Anticommuting sets for a Kitaev–Γ model on an infinite stub chain

Each site has a spin ½ with Pauli matrices X, Y, Z, and a string is a product of these. H is the sum of h over all shifts of the site numbers by multiples of 3. Enclose the ground-state energy per cell, e₀, for
  (a) h = −Z₁Z₂ − Y₁Y₃ − X₃X₄ − X₁Y₂ − Y₁X₂ − X₁Z₃ − Z₁X₃ − Y₃Z₄ − Z₃Y₄
  (b) h = Y₁Y₂ + Z₁Z₃ − 3X₃X₄ − X₁Z₂ − Z₁X₂ + X₁Y₃ + Y₁X₃ − Y₃Z₄ − Z₃Y₄
  (c) h = −Z₁Z₂ − X₁X₃ − 3Y₃Y₄ + 2X₁Y₂ + 2Y₁X₂ + Y₁Z₃ + Z₁Y₃ + X₃Z₄ + Z₃X₄

Bounds are rounded outwards (lower ones down, upper ones up). Percentages come from the rounded numbers as printed.

(a) Giving each term its own lowest eigenvalue, e₀ ≥ −9. After averaging the state over shifts, a string and its shifts have the same mean. These terms anticommute:
  Z₁Z₂ with Y₁Y₃, X₁Z₃
  Y₁Y₃ with X₃X₄, X₁Y₂, Z₃Y₄
  X₃X₄ with X₁Z₃, Z₄Z₅, Y₄Y₆, Y₄X₅, Z₄X₆
  X₁Y₂ with Z₁X₃
  Y₁X₂ with X₁Z₃, Z₁X₃
  X₁Z₃ with Y₃Z₄
  Z₁X₃ with Y₃Z₄, Z₃Y₄
  Y₃Z₄ with Y₄Y₆, X₄Y₅, Y₄X₅, X₄Z₆
  Z₃Y₄ with Z₄Z₅, X₄Y₅, X₄Z₆, Z₄X₆
A sum Σ aP of mutually anticommuting strings squares to Σ a², so it is at least −√(Σ a²). Splitting the terms into such groups,
  −X₃X₄ − Y₄X₅ − Z₄X₆ ≥ −√(1 + 1 + 1) = −√3
  −Y₃Z₄ − X₄Y₅ − Y₄Y₆ ≥ −√(1 + 1 + 1) = −√3
  −Z₃Y₄ − Z₄Z₅ − X₄Z₆ ≥ −√(1 + 1 + 1) = −√3
and e₀ ≥ −3√3 ≥ −5.1962.

For an upper bound, take the state (unnormalized, with Z = 1 on ↑), repeated every three sites:
  (2 + i)|↑↑↑⟩ + (1 − 5i)|↑↑↓⟩ − 2|↑↓↑⟩ + (−3 + i)|↑↓↓⟩ + (1 − i)|↓↑↑⟩ + (−1 + i)|↓↑↓⟩ + (−4 + 2i)|↓↓↑⟩ + 7|↓↓↓⟩ on sites 1, 2 and 3, with ⟨X₁⟩ = ⟨Y₁⟩ = −18/59, ⟨Z₁⟩ = −14/59, ⟨X₃⟩ = ⟨Y₃⟩ = −27/59, ⟨Z₃⟩ = −28/59, ⟨X₁Y₂⟩ = ⟨Y₁X₂⟩ = 43/59, ⟨X₁Z₃⟩ = 36/59, ⟨Y₁Y₃⟩ = 35/59, ⟨Z₁Z₂⟩ = 41/59, ⟨Z₁X₃⟩ = 33/59
A term's mean is the product of its parts' means in the blocks. This gives ⟨h⟩ = −41/59 − 35/59 − (−27/59)·(−18/59) − 43/59 − 43/59 − 36/59 − 33/59 − (−27/59)·(−14/59) − (−28/59)·(−18/59) ≤ −4.3082.

Hence −5.1962 ≤ e₀ ≤ −4.3082, a gap of 21% of the trial energy's depth below the spectrum's mean (at 0). A ring of 12 sites gives −4.797 (uncertified).

(b) Term by term, e₀ ≥ −11. These terms anticommute:
  Y₁Y₂ with Z₁Z₃, X₁Y₃
  Z₁Z₃ with X₃X₄, X₁Z₂, Y₃Z₄
  X₃X₄ with X₁Y₃, Y₄Y₅, Z₄Z₆, Z₄X₅, Y₄X₆
  X₁Z₂ with Y₁X₃
  Z₁X₂ with X₁Y₃, Y₁X₃
  X₁Y₃ with Z₃Y₄
  Y₁X₃ with Y₃Z₄, Z₃Y₄
  Y₃Z₄ with Y₄Y₅, X₄Z₅, X₄Y₆, Y₄X₆
  Z₃Y₄ with Z₄Z₆, X₄Z₅, Z₄X₅, X₄Y₆
Grouping the terms,
  −3X₃X₄ − Z₄X₅ + Y₄X₆ ≥ −√(9 + 1 + 1) = −√11
  −Y₃Z₄ + Y₄Y₅ + X₄Y₆ ≥ −√(1 + 1 + 1) = −√3
  −Z₃Y₄ − X₄Z₅ + Z₄Z₆ ≥ −√(1 + 1 + 1) = −√3
and e₀ ≥ −2√3 − √11 ≥ −6.7808.

Putting a = ⟨P⟩ gives Σ⟨P⟩² ≤ 1 on any such set. These inequalities can be added with weights, even where the sets overlap. The weighted sets
  2 × {X₃X₄, X₁Y₃}
  9 × {X₃X₄, Z₄X₅, Y₄X₆}
  1 × {Y₃Z₄, X₄Z₅, Y₄X₆}
  4 × {X₃X₄, Y₄Y₅, Z₄Z₆}
  6 × {Z₃Y₄, Z₄Z₆, X₄Z₅}
  5 × {Y₃Z₄, Y₄Y₅, X₄Y₆}
add up to 9⟨Y₁Y₂⟩² + 10⟨Z₁Z₃⟩² + 15⟨X₃X₄⟩² + 7⟨X₁Z₂⟩² + 9⟨Z₁X₂⟩² + 7⟨X₁Y₃⟩² + 10⟨Y₁X₃⟩² + 6⟨Y₃Z₄⟩² + 6⟨Z₃Y₄⟩² ≤ 27. By Cauchy–Schwarz, with each squared coupling divided by its coefficient in that sum,
  ⟨h⟩² ≤ 27·(1/9 + 1/10 + 9/15 + 1/7 + 1/9 + 1/7 + 1/10 + 1/6 + 1/6) = 1551/35,
so e₀ ≥ −6.6569.

For an upper bound, take the state, repeated every three sites:
  (1 + 3i)|↑↑↑⟩ + 7|↑↑↓⟩ + (−3 + i)|↑↓↑⟩ + (−2 + 6i)|↑↓↓⟩ + (−2 + 2i)|↓↑↑⟩ + (−3 + 6i)|↓↑↓⟩ + 2i|↓↓↑⟩ + (6 − i)|↓↓↓⟩ on sites 3, 4 and 5, with ⟨X₃⟩ = −66/203, ⟨Y₃⟩ = 20/203, ⟨Z₃⟩ = 15/203, ⟨X₄⟩ = −68/203, ⟨Y₄⟩ = ⟨Z₄X₅⟩ = 30/203, ⟨Z₄⟩ = 3/29, ⟨X₃X₄⟩ = 28/29, ⟨Y₃Z₄⟩ = 180/203, ⟨Z₃Y₄⟩ = 178/203, ⟨X₄Z₅⟩ = 12/29, ⟨Y₄Y₅⟩ = −22/203
This gives ⟨h⟩ = −22/203 + (3/29)·(15/203) − 3·(28/29) − 12/29 − 30/203 + (−68/203)·(20/203) + (30/203)·(−66/203) − 180/203 − 178/203 ≤ −5.4034.

Hence −6.6569 ≤ e₀ ≤ −5.4034, a gap of 23% of the trial energy's depth below the spectrum's mean (at 0). A ring of 12 sites gives −5.652.

(c) Term by term, e₀ ≥ −13. These terms anticommute:
  Z₁Z₂ with X₁X₃, Y₁Z₃
  X₁X₃ with Y₃Y₄, Y₁X₂, Z₃X₄
  Y₃Y₄ with Y₁Z₃, Z₄Z₅, X₄X₆, X₄Y₅, Z₄Y₆
  X₁Y₂ with Y₁Z₃, Z₁Y₃
  Y₁X₂ with Z₁Y₃
  Y₁Z₃ with X₃Z₄
  Z₁Y₃ with X₃Z₄, Z₃X₄
  X₃Z₄ with X₄X₆, X₄Y₅, Y₄X₅, Y₄Z₆
  Z₃X₄ with Z₄Z₅, Y₄X₅, Y₄Z₆, Z₄Y₆
Grouping the terms,
  Z₃X₄ − Z₄Z₅ + Y₄Z₆ ≥ −√(1 + 1 + 1) = −√3
  X₃Z₄ + 2Y₄X₅ − X₄X₆ ≥ −√(1 + 4 + 1) = −√6
  −3Y₃Y₄ + 2X₄Y₅ + Z₄Y₆ ≥ −√(9 + 4 + 1) = −√14
and e₀ ≥ −√3 − √6 − √14 ≥ −7.9232.

The weighted sets
  4 × {X₃Z₄, X₄X₆, Y₄X₅}
  1 × {Y₃Y₄, Z₄Z₅, X₄X₆}
  3 × {Z₃X₄, Z₄Z₅, Y₄Z₆}
  1 × {Z₃X₄, Y₄X₅, Z₄Y₆}
  7 × {Y₃Y₄, X₄Y₅, Z₄Y₆}
add up to 4⟨Z₁Z₂⟩² + 5⟨X₁X₃⟩² + 8⟨Y₃Y₄⟩² + 7⟨X₁Y₂⟩² + 5⟨Y₁X₂⟩² + 3⟨Y₁Z₃⟩² + 8⟨Z₁Y₃⟩² + 4⟨X₃Z₄⟩² + 4⟨Z₃X₄⟩² ≤ 16. By Cauchy–Schwarz,
  ⟨h⟩² ≤ 16·(1/4 + 1/5 + 9/8 + 4/7 + 4/5 + 1/3 + 1/8 + 1/4 + 1/4) = 1312/21,
so e₀ ≥ −7.9042.

For an upper bound, take the state, repeated every three sites:
  (2 + i)|↑↑↑⟩ − 2|↑↑↓⟩ + (−1 + 2i)|↑↓↑⟩ + (3 − 2i)|↑↓↓⟩ + (−1 + 5i)|↓↑↑⟩ + (2 − i)|↓↑↓⟩ + (−1 + i)|↓↓↑⟩ + 6|↓↓↓⟩ on sites 3, 4 and 5, with ⟨X₃⟩ = 5/12, ⟨Y₃⟩ = 13/24, ⟨Z₃⟩ = −7/16, ⟨X₄⟩ = 1/4, ⟨Y₄⟩ = 19/48, ⟨Z₄⟩ = −1/6, ⟨X₃Z₄⟩ = −11/24, ⟨Y₃Y₄⟩ = ⟨Z₄Z₅⟩ = 2/3, ⟨Z₃X₄⟩ = −1/2, ⟨X₄Y₅⟩ = −17/24, ⟨Y₄X₅⟩ = −5/6
This gives ⟨h⟩ = −2/3 − (1/4)·(5/12) − 3·(2/3) + 2·(−17/24) + 2·(−5/6) + (19/48)·(−7/16) + (−1/6)·(13/24) − 11/24 − 1/2 ≤ −7.0759.

Hence −7.9042 ≤ e₀ ≤ −7.0759, a gap of 12% of the trial energy's depth below the spectrum's mean (at 0). A ring of 12 sites gives −7.410.